Two fermions and an impurity in a one-dimensional trap

Two identical fermions A of mass 3 and an atom B of mass 2 move on a continuous line, each in a harmonic trap with ħ = ω = 1. Pairs repel by gδ(x − x′), with g(AB) = 2. E is the lowest level of even parity of the internal motion, without the centre of mass's ½.

Bounds are rounded outwards (lower ones down, upper ones up). Gaps come from the printed numbers.

In mass-scaled coordinates this is a plane oscillator, where a pair of reduced mass μ makes a δ line of strength γ = g√μ: 2√(6/5) = 2.1909 for AB. Each ordering fills a wedge of angle φ, with cos²φ = (3/2) × (6/5)/3² = 1/5 (63.435°) for AAB and cos²φ = (6/5) × (6/5)/2² = 9/25 (53.130°) for ABA. Free levels are 3, 5, 5, 7, 7, 7, 9, 9, …, and hard cores on all three pairs give 1 + 180°/63.435° in AAB, so 3 ≤ E ≤ 3.838.

In the free state with (1, 1) quanta along and across AA, √π V = 2 × 2.1909 × 12/25 ≈ 2.103, so first order estimates 3 + 2.103/√π = 4.186, beyond even the hard-core value.

Weinstein weakens each line by letting it act on only n Hermite modes. With G their free resolvent, each negative eigenvalue of 1/γ + G(ε) is a level lifted above ε. Take ε = 3.22 and the mode exp(−x²/2), which leaves 2.72 for the motion across. On one line G = Γ(−1.11)/2Γ(−0.61) = −1.1816. Between lines √π G = Σⱼ C(2j, j) 4⁻ʲ cos²ʲφ/(2j + 1 − ε):
AB and the other AB: −1/2.22 − (9/50)/0.22 + (243/5000)/1.78 + 0.0146/3.78 + 0.00459/5.78 + …, so the whole series gives G = −0.6976.
On the normalized difference of the AB modes, 1/γ + G = 0.4564 − 1.1816 + 0.6976 ≈ −0.028. Of one free level under 3.22, none can stay, so E ≥ 3.22. At 3.27, 0.129 lifts zero of one, too few.

Rayleigh–Ritz with polynomials in each wedge's polar coordinates gives upper bounds. Gaps are relative to the shift from 3, about 0.534.
n | trial functions | lower | upper | gap | time
1 | hard cores | 3.22 | 3.84 | 116% | 40 ms
2 | 10 | 3.533 | 3.563 | 5.6% | 40 ms
4 | 36 | 3.533855 | 3.533877 | 0.0041% | 50 ms
8 | 78 | 3.53386137 | 3.53386186 | 9.2×10⁻⁵% | 70 ms
So 3.53386137 ≤ E ≤ 3.53386186.

The same methods enclose the other low levels of this symmetry.
level | free | bounds (lower at n = 8) | all cores hard
second | 5 | [5.488259, 5.488262] | 3 + 180°/63.435° ≈ 5.838 in AAB
third | 5 | [5.959711, 5.959712] | 1 + 360°/63.435° ≈ 6.675 in AAB
fourth | 7 | [7.152086, 7.152087] | 1 + 360°/53.130° ≈ 7.776 in ABA
fifth | 7 | [7.453544, 7.453550] | 5 + 180°/63.435° ≈ 7.838 in AAB
sixth | 7 | [7.923130, 7.923132] | 3 + 360°/63.435° ≈ 8.675 in AAB

Scaling all couplings:
g(AB) | lower at n = 16 | upper
0.2 | 3.1074237 | 3.1074238
1 | 3.3769187 | 3.3769188
4 | 3.6612514 | 3.6612516
20 | 3.7981682 | 3.7981685